Searching for the best lower bound from a fixed number of operators: 5 electrons in 5 orbitals of V(CN)₄²⁻ with its C8–N9 bond stretched to 2.15 Å

V(CN)₄²⁻, tetrahedral at the metal, with its C8–N9 bond stretched from 1.17 to 2.15 Å. We keep 5 electrons in 5 localized ROHF/6-31G orbitals of the doublet, and freeze the other 72. Filled in the mean field: 1 = p(N9), 2 = pz(C8). Half filled: 3 = d(V). Empty: 4 = p(C8), 5 = pz(N9).

Let a_p and b_p remove an up and a down electron from orbital p, and E_pq = a_p†a_q + b_p†b_q. Then H = Σ h_pq E_pq + ½ Σ (pq|rs) (E_pq E_rs − δ_qr E_ps) is defined by these rounded integrals, with h_pq = h_qp and (pq|rs) = (qp|rs) = (rs|pq). Any others are set to zero. That can drop small repulsion integrals. With that and the rounding, this H is only a model of the active space. Energies are in millihartree.
h11 = −1352, h22 = −1226, h33 = −907, h44 = −1216, h55 = −1364, h14 = −2, h23 = −3, h25 = −39, h35 = 22
(11|11) = 645, (11|22) = 230, (11|33) = 128, (11|44) = 232, (11|55) = 604, (22|22) = 474, (22|33) = 256, (22|44) = 459, (22|55) = 245, (33|33) = 694, (33|44) = 288, (33|55) = 132, (44|44) = 550, (44|55) = 240, (55|55) = 700
(14|14) = 11, (15|15) = 33, (23|23) = 9, (24|24) = 23, (25|25) = 24, (34|34) = 4, (45|45) = 2
(11|14) = −56, (11|23) = −13, (11|25) = 60, (11|35) = −16, (22|14) = 23, (22|23) = −20, (22|25) = −52, (22|35) = 6, (33|14) = 15, (33|23) = 49, (33|25) = −22, (33|35) = 16, (44|14) = 31, (44|23) = −16, (44|25) = −51, (44|35) = 7, (55|14) = −50, (55|23) = −14, (55|25) = 72, (55|35) = −19
(12|15) = 5, (12|24) = 2, (14|25) = −13, (14|35) = 3, (15|45) = −5, (23|25) = 2, (24|34) = −2, (24|45) = −5, (25|35) = −5

E₀ is the lowest energy of this finite-basis H for 5 electrons with total spin 1/2. ⟨H⟩ is linear in the moments γ_pq = ⟨E_pq⟩ and Γ(pq|rs) = ⟨E_pq E_rs⟩ − δ_qr γ_ps, the spin-free one- and two-electron reduced density matrices (RDMs). As H is real, we can take the state to be real, with γ_pq = γ_qp and Γ(pq|rs) = Γ(rs|pq) = Γ(qp|sr). Minimizing ⟨H⟩ over all values of the moments that meet a chosen set of necessary conditions is a semidefinite program, and gives a lower bound (the variational 2-RDM method, or bootstrap).

Our operators are the excitations E_pq, the triplet excitations M_pq = √6 b_p†a_q, the singlet pairs S_pq = b_q a_p + b_p a_q, the triplet pairs T_pq = √6 a_q a_p, the hole pairs S† and T†, and c_p = √2 a_p and c†. The square roots only clear fractions. Averaging a state over all directions of its spin leaves γ and Γ unchanged, so we always do so, for trial states too. Then γ and Γ determine the averages of our operators' products, through ⟨a_p†a_q⟩ = γ_pq/2, ⟨a_p†b_r†b_s a_q⟩ = [2Γ(pq|rs) + Γ(ps|rq)]/6 and ⟨a_p†a_r†a_s a_q⟩ = [Γ(pq|rs) − Γ(ps|rq)]/6, and the same with a and b exchanged.

The N-representability conditions that we impose are:
- Sum rules, two for the number of electrons and one for the total spin: Σ γ_pp = 5, Σ_r Γ(pq|rr) = 4γ_pq and Σ Γ(pq|qp) = −4.
- The square O†O has ⟨O†O⟩ ≥ 0 for every real combination O of the operators in a chosen basis, so that their moment matrix ⟨A†B⟩ is positive semidefinite. It has a block for each type of operator, and the constant 1 counts as type E. Complete blocks give the P (S, T), Q (S†, T†) and G (E, M) conditions.

For a cubic operator O, the three-body terms cancel in the anticommutator {O†, O} = O†O + OO†, which we take as its square. So ⟨{O†, O}⟩ ≥ 0 is one more condition on the same moments (Erdahl). Cubic operators in the basis get blocks of their own, with entries ⟨{A†, B}⟩. The blocks Ec and Ma hold the products E_pq c_r (spin 1/2) and M_pq a_r (spin 3/2), and if complete they give the T2 condition. Sc and Ta hold S_pq c_r (spin 1/2) and T_pq a_r (spin 3/2), and give T1. Not all are independent, as S_pq c_r + S_qr c_p + S_rp c_q = 0.

This H is small enough to diagonalize, so we do that first. To make a trial state, we take the main kets of the exact lowest state, and optimize and round their amplitudes. This trial state, which we don't normalize, gives an upper bound. In its kets, pq creates the singlet pair a_p†b_q† + a_q†b_p†, pp creates a_p†b_p†, and a lone p creates a_p†.
ψ = 100|14 25 3⟩ + 49|15 24 3⟩ + 42|14 22 3⟩ + 36|11 22 3⟩ + 34|11 25 3⟩ − 24|14 22 5⟩ − 11|14 55 3⟩ − 10|15 22 4⟩ − 9|11 22 5⟩ − 7|11 55 3⟩ − 6|25 44 3⟩ + 6|44 55 3⟩ + 5|13 24 5⟩ + 5|14 33 2⟩ − 4|22 44 3⟩ − 2|11 23 5⟩ + 2|11 33 2⟩ − 2|14 23 5⟩ − 2|14 55 2⟩ + 2|22 44 5⟩ + 2|24 33 1⟩ − |11 55 2⟩ − |33 45 1⟩
Its energy is U ≈ −3380.099. The orbitals hold 1.10, 1.14, 0.98, 0.90 and 0.88 electrons. By the gap we mean U minus the lower bound, and by a gain or loss a rise or fall of the lower bound. We also use E₀ to judge our progress and decide when to stop.

We start with every linear and quadratic operator in the basis. The bound is then −3388.59.

We may add 12 operators, and want the smallest gap. We first choose them greedily. At each step we look for single operators or small groups that would rule out the current minimizer, and shortlist them, mainly by cheap estimates that use ψ. We try each candidate by solving again, and keep the one that raises the bound most per operator. Those that we show or work through are picked afterwards: the winner, and a sample that favours large gains and violations. Choices are made before rounding, and ties or very near ties are broken arbitrarily. Gains, losses and computed bounds follow from the rounded gaps, so a very small gain or loss shows as zero. Moments, matrix entries, weights and other diagnostics are each rounded from unrounded values, so they can disagree in the last digits, or show as zero when small. Numbers are computed in floating point unless they are called proved. Proved bounds are rounded outwards, and the windows between them come from the printed numbers. By the minimizer we mean the optimal moments, taken near their analytic centre if they aren't unique.

If a square averages to −v at the minimizer, forcing it up to zero should raise the bound by about kv²/2, where k is its stiffness. A new operator often gains more than that, since it allows other squares too. One extra solve gives the stiffness of every square: 1/k = gᵀ(∇²Φ)⁻¹g, where g is the gradient of that average with respect to the independent moments, and Φ = −μ Σ log det is the interior-point solver's barrier, summed over the blocks and scalar inequalities, at the central path's point with μ = gap/200.

Step 1. The gap is 8.49. We try 22 candidates, and show 8.
(a) The minimizer has Γ(23|32) = 0.41 (−0.48 in ψ; coefficient 9 in ⟨H⟩, counting every term with this moment), γ22 = 1.171, γ33 = 0.942, γ44 = 0.867, Γ(22|33) = 1.05, Γ(22|44) = 0.967, Γ(24|42) = −0.84, Γ(33|44) = 0.82 and Γ(34|43) = −0.62. For O = S24c3 + 0.4 S23c4,
⟨{O†, O}⟩ = [4 − 2γ22 − 2γ33 − 2γ44 + Γ(22|33) + 2Γ(22|44) + 2Γ(24|42) + Γ(33|44)] + 0.16[4 − 2γ22 − 2γ33 − 2γ44 + 2Γ(22|33) + Γ(22|44) + 2Γ(23|32) + Γ(33|44)] + 0.8[γ22 + γ33 + γ44 + Γ(34|43) − 2 − Γ(22|33) − Γ(22|44) − Γ(23|32) − Γ(24|42)] = 0.16 + 0.44 − 0.98 = −0.38, against 0.20 in ψ.
Adding S23c4 and S24c3 would give the enlarged matrix the lowest eigenvalue −0.33, whose eigenvector's square has stiffness 57, which suggests a gain of 3.1. They gain 1.73, though neither helps alone.
(b) The minimizer has Γ(23|32) = 0.41 (−0.48 in ψ; coefficient 9 in ⟨H⟩) and Γ(34|43) = −0.62 (−0.47 in ψ; coefficient 4 in ⟨H⟩). For A = E42c3, B = E43c2 and C = E13c5,
⟨{A†, A}⟩ = 2γ44 + Γ(22|33) + 2Γ(24|42) − Γ(33|44) = 0.29
⟨{A†, B}⟩ = −γ44 + Γ(23|32) − Γ(24|42) − Γ(34|43) = 1.00, ⟨{B†, B}⟩ = 2γ44 + Γ(22|33) − Γ(22|44) + 2Γ(34|43) = 0.57
⟨{A†, C}⟩ = −Γ(15|24) = −0.02, ⟨{B†, C}⟩ = −Γ(14|25) = −0.49, ⟨{C†, C}⟩ = 2γ11 − Γ(11|55) + 2Γ(13|31) + Γ(33|55) = 0.41
So O = A − B − 0.4C has ⟨{O†, O}⟩ = −1.5, against 1.2 in ψ.
Adding E13c5, E42c3 and E43c2 would give eigenvalue −0.68 and stiffness 8.0, so we expect 1.8. They gain 1.41, though none of them helps alone.
Gains from other candidates: E42c3, E43c2 and E45c3 → 1.33; M21a4 → 0.00; S13c4 and S34c1 → 0.51; S24c3 and S34c2 → 1.73; S33c2 → 0.03; T23a5 → 0.62.
We keep S23c4 and S24c3.

The dual solution is a certificate: it writes ⟨H⟩ as the bound plus nonnegative terms, such as weighted squares. A term's slack is its value in ψ, so the slacks add up to the gap and show where the bound, or ψ, falls short. In a tight certificate, an operator's square can therefore have a large weight only if the operator nearly annihilates ψ. A certificate's split into squares isn't unique, so squares that we quote in different places can come from different splits.

Step 2. The gap is 6.76. We try 34 candidates, and show 11.
Terms with most slack, taking at most one from each block: the square of M25 + 0.94 M14 + 0.91 M41 + 0.91 M52 + … with weight 1.8 has 1.7; the square of S24c3 + 0.3 S23c4 with weight 7.1 has 1.2.
(a) The minimizer has Γ(23|32) = 0.08 (−0.48 in ψ; coefficient 9 in ⟨H⟩). For A = T23a5,
⟨{A†, A}⟩ = 6 − 3γ22 − 3γ33 − 3γ55 + Γ(22|33) + Γ(22|55) − Γ(23|32) − Γ(25|52) + Γ(33|55) − Γ(35|53) = −0.38
So O = A has ⟨{O†, O}⟩ = −0.38, against 0.29 in ψ.
Adding T23a5 would give eigenvalue −0.38 and stiffness 3.7, so we expect 0.27. It gains 0.25.
(b) The minimizer has Γ(23|32) = 0.08 (−0.48 in ψ; coefficient 9 in ⟨H⟩). For A = S24c3, B = S23c4 and C = S25c4,
⟨{A†, A}⟩ = 4 − 2γ22 − 2γ33 − 2γ44 + Γ(22|33) + 2Γ(22|44) + 2Γ(24|42) + Γ(33|44) = 0.193
⟨{A†, B}⟩ = −2 + γ22 + γ33 + γ44 − Γ(22|33) − Γ(22|44) − Γ(23|32) − Γ(24|42) + Γ(34|43) = −0.639, ⟨{B†, B}⟩ = 4 − 2γ22 − 2γ33 − 2γ44 + 2Γ(22|33) + Γ(22|44) + 2Γ(23|32) + Γ(33|44) = 2.12
⟨{A†, C}⟩ = γ35 − Γ(22|35) − Γ(23|52) + Γ(34|45) = 0.21, ⟨{B†, C}⟩ = −2γ35 + 2Γ(22|35) + 2Γ(23|52) + Γ(35|44) = 0.11, ⟨{C†, C}⟩ = 4 − 2γ22 − 2γ44 − 2γ55 + Γ(22|44) + 2Γ(22|55) + 2Γ(25|52) + Γ(44|55) = 2.71
So O = A + 0.3B − 0.1C has ⟨{O†, O}⟩ = −0.021, against 0.19 in ψ.
Adding S25c4 would give eigenvalue −0.020 and stiffness 350, so we expect 0.07. It gains 0.10.
Gains from other candidates: E31c4 and E34c1 → 0.11; M11a2, M32a5 and M42a4 → 0.39; M32a5 → 0.06; S13c2 → 0.05; S15c3 → 0.20; S33c1 → 0.13; S34c5 → 0.06; S45c3 → 0.14; S55c2 → 0.03.
We keep T23a5, which takes three electrons from pz(C8), d(V) and pz(N9).

In tables, O combines the new operators, and perhaps some already in the basis, so that its square has a negative average at the minimizer.

Steps 3 to 8, showing only what we keep:
step | gap | add | O | ⟨{O†, O}⟩ | in ψ | gain
3 | 6.51 | S34c5 | S24c3 + 0.2 S23c4 + 0.2 S34c5 | −0.045 | 0.13 | 0.26
4 | 6.25 | S45c2, S55c1, S55c4 | S55c1 + 0.9 S55c4 − 0.4 S45c2 | −0.45 | 0.14 | 0.54
5 | 5.71 | S15c3 | S24c3 − 0.5 S15c3 + 0.3 S23c4 | −0.034 | 0.081 | 0.18
6 | 5.53 | S11c4 | S11c4 + 0.3 S55c1 | −0.079 | 0.036 | 0.26
7 | 5.27 | S22c4, S25c4 | S55c4 + 0.8 S55c1 − 0.6 S22c4 + 0.6 S25c4 | −0.10 | 0.10 | 0.43
8 | 4.84 | S15c2 | S15c2 + 0.5 S55c4 − 0.3 S45c2 + 0.1 S34c5 | −0.053 | 0.034 | 0.22

With 12 operators added, the bound is −3384.72 and the gap is 4.62.

Later choices can make earlier ones redundant, so we next try swaps. We take out each of the added operators in turn, try up to 20 likely others in its place, and list the best of them. For up to seven rounds we make the best swap, unless it gains very little. After the first round, a table may show only the best swap and a random sample of the others.

Swap 1. The gap is 4.62.
Terms with most slack: the square of M14 + 0.86 M41 + 0.76 M52 + 0.71 M25 + … with weight 2.0 has 1.4; the square of S24c3 − 0.4 S15c3 − 0.32 S45c2 + 0.27 S55c4 + … with weight 7.6 has 0.5; the square of E55 − E44 + 0.96 E11 − 0.92 E22 + … with weight 63 has 0.5.
take out | gap without it | put in | gap then
S11c4 | 5.18 | S44c1 | 5.01
S15c2 | 4.84 | S13c2 | 4.71
S15c3 | 4.98 | S13c2 | 4.67
S22c4 | 5.07 | S23c1 | 4.97
S23c4 | 5.88 | S34c2 | 4.62
S24c3 | 6.45 | S34c2 | 4.62
S25c4 | 5.01 | S24c5 | 4.62
S34c5 | 4.87 | S33c4 | 4.67
S45c2 | 4.86 | S24c5 | 4.62
S55c1 | 5.73 | S12c5 | 5.49
S55c4 | 5.73 | S22c1 | 5.64
T23a5 | 4.76 | S13c2 | 4.45
Without T23a5, the minimizer has Γ(13|31) = −0.92 (−0.54 in ψ; coefficient 0 in ⟨H⟩). For A = S13c2, B = S15c3, C = S34c5 and D = S23c4,
⟨{A†, A}⟩ = 4 − 2γ11 − 2γ22 − 2γ33 + Γ(11|22) + 2Γ(11|33) + 2Γ(13|31) + Γ(22|33) = 0.200
⟨{A†, B}⟩ = γ25 − Γ(11|25) − Γ(12|51) + Γ(23|35) = 0.089, ⟨{B†, B}⟩ = 4 − 2γ11 − 2γ33 − 2γ55 + Γ(11|33) + 2Γ(11|55) + 2Γ(15|51) + Γ(33|55) = 0.19
⟨{A†, C}⟩ = Γ(14|25) = 0.361, ⟨{B†, C}⟩ = γ14 − Γ(13|34) − Γ(14|33) − Γ(14|55) − Γ(15|54) = −0.14, ⟨{C†, C}⟩ = 4 − 2γ33 − 2γ44 − 2γ55 + 2Γ(33|44) + Γ(33|55) + 2Γ(34|43) + Γ(44|55) = 0.93
⟨{A†, D}⟩ = γ14 + Γ(12|24) − Γ(13|34) − Γ(14|33) = −0.22, ⟨{B†, D}⟩ = −Γ(12|54) − Γ(14|52) = −0.06, ⟨{C†, D}⟩ = γ25 − Γ(23|35) + Γ(24|45) − Γ(25|33) = 0.21, ⟨{D†, D}⟩ = 4 − 2γ22 − 2γ33 − 2γ44 + 2Γ(22|33) + Γ(22|44) + 2Γ(23|32) + Γ(33|44) = 1.64
So O = A − 0.6B − 0.5C + 0.2D has ⟨{O†, O}⟩ = −0.10, against 0.76 in ψ.
We swap T23a5 for S13c2.

Swap 2. The gap is 4.45.
Slack in each block or other part of the certificate, leaving out any that rounds to zero: E 0.74, M 1.27, S 0.46, S† 0.44, Sc 1.54.
take out | gap without it | put in | gap then
S11c4 | 5.11 | S44c1 | 4.85
S13c2 | 4.76 | S13c5 | 4.55
S15c2 | 4.91 | T23a5 | 4.71
S15c3 | 4.72 | S12c5 | 4.54
S22c4 | 5.06 | S33c1 | 4.91
S23c4 | 6.15 | S34c2 | 4.45
S24c3 | 6.78 | S34c2 | 4.45
S25c4 | 5.03 | S24c5 | 4.45
S34c5 | 4.93 | S33c4 | 4.73
S45c2 | 5.02 | S24c5 | 4.45
S55c1 | 5.92 | S12c5 | 5.42
S55c4 | 5.97 | T23a5 | 5.68
These swaps would gain very little, if anything, so we stop.

A greedy search favours the blocks that it has already opened. So for each block that lacks more than 5 operators at the start, we also try filling it first, and using the others only once it stops gaining. In both stages we undo any last steps that gain little per operator. These are the operators picked, with the gap after each:
Block Ec first: E42c3 and E43c2 → 7.49; E12c3, E13c5 and E45c3 → 6.16; E15c3 → 5.73; E43c3 → 5.59; E34c1, E51c4 and E54c1 → 5.36; E51c1 → 5.08; S55c2 → 5.00.
Block Ma first: M22a5, M33a5 and M44a5 → 7.49; M41a2 → 7.15; M11a2 → 7.03; M12a4 → 6.89; M32a5 → 6.64; M14a5 → 6.49; M42a4 → 6.36; M13a4, M52a3 and M52a5 → 6.08.
Block Sc first: S23c4 and S24c3 → 6.76; S15c3 → 6.56; S13c4, S15c4, S34c1 and S45c1 → 5.95; S44c5 → 5.64; S11c2 → 5.49; S11c5 → 5.29; S55c2 → 5.02; S44c2 → 4.69.
Block Ta first: T23a5 → 7.87; T12a3, T13a5, T23a4 and T34a5 → 7.32; S23c4 and S24c3 → 6.50; S15c3 → 6.24; S45c2, S55c1 and S55c4 → 5.63; S11c4 → 5.36.
We also try a beam search, with a tighter shortlist. It extends each basis by only its most promising candidates, and keeps the best four such bases of each size, counting those with equal gaps as one. It picks these, with the gap after each: T23a5 → 7.87; S23c4 and S24c3 → 6.51; S15c3 → 6.26; S45c2, S55c1 and S55c4 → 5.63; S11c4 → 5.36; S22c4 → 5.22; S24c5 → 4.99; S34c5 → 4.84; S15c2 → 4.62.

We can also work downwards, by completing blocks and then repeatedly dropping the new operators that the certificate needs least, until few enough are left:
blocks completed | new operators | gap with them all | left after pruning | gap
Ec | 125 | 1.671 | E12c3, E12c5, E13c5, E15c3, E15c5, E21c1, E42c3, E43c2, E45c3, E45c5, E51c4, E54c1 | 4.92
Ma | 50 | 4.23 | M11a3, M13a4, M14a5, M21a2, M22a3, M23a5, M31a3, M41a3, M41a4, M44a5, M52a3, M53a5 | 6.01
Sc | 50 | 2.759 | S11c2, S11c3, S11c4, S11c5, S15c2, S15c4, S24c3, S34c2, S44c2, S44c5, S45c1, S55c2 | 5.35

The best choice that we kept is S11c4, S13c2, S15c2, S15c3, S22c4, S23c4, S24c3, S25c4, S34c5, S45c2, S55c1 and S55c4, with a gap of 4.45 against the greedy 4.62. It has 11 operators in common with the greedy choice.

Completing every cubic block would leave a gap of 1.627.

The sum-of-squares certificate for the conditions that we chose, rounded to rational numbers and verified in exact arithmetic, proves E₀ ≥ −3384.55. These are some of its main squares:
weight | operator | slack
452 | E55 + 0.97 E11 + 0.47 E22 − 2.86 + … | 0.19
7.5 | S24c3 − 0.41 S45c2 − 0.4 S15c3 − 0.31 S25c4 + … | 0.55
7.4 | S11c4 − 0.3 S45c2 + 0.29 S55c4 + 0.22 S55c1 + … | 0.05
5.3 | S15c2 + 0.57 S55c4 − 0.32 S45c2 − 0.15 S15c3 + … | 0.16
3.1 | S55c4 − 0.7 S22c4 + 0.69 S25c4 + 0.59 S55c1 + … | 0.68
1.5 | S45c2 + 0.91 S25c4 − 0.32 S55c1 − 0.26 S22c4 + … | 0.10
The sum E22 + E55 counts the electrons in pz(C8) and pz(N9) together, and that number fluctuates much less than its parts: its variance is 0.025 in ψ, against 0.12 for E55 alone.
To see why S55c4 and S25c4 go together, note that (S55c4)†|14 22 3⟩ = −(S25c4)†|14 25 3⟩. These kets have amplitudes 42 and 100 in ψ, so they cancel in the adjoint of S55c4 + 0.42 S25c4. Its square averages to 0.21 in ψ, against 0.66 for S55c4 alone.
Note that (S45c2)†|14 25 3⟩ = −0.5 (S25c4)†|14 25 3⟩ and (S45c2)†|15 24 3⟩ = −0.5 (S25c4)†|14 25 3⟩. In ψ, |14 25 3⟩ and |15 24 3⟩ have amplitudes 100 and 49, so they cancel in the adjoint of S45c2 + 0.74 S25c4. Its square averages to 0.16 in ψ, against 2.3 for S45c2 alone.

With the trial state, we have proved −3384.55 ≤ E₀ ≤ −3380.09, a window of 4.46. Our earlier diagonalization gave E₀ ≈ −3380.28, so the lower bound is off by 4.27 and the upper by 0.19.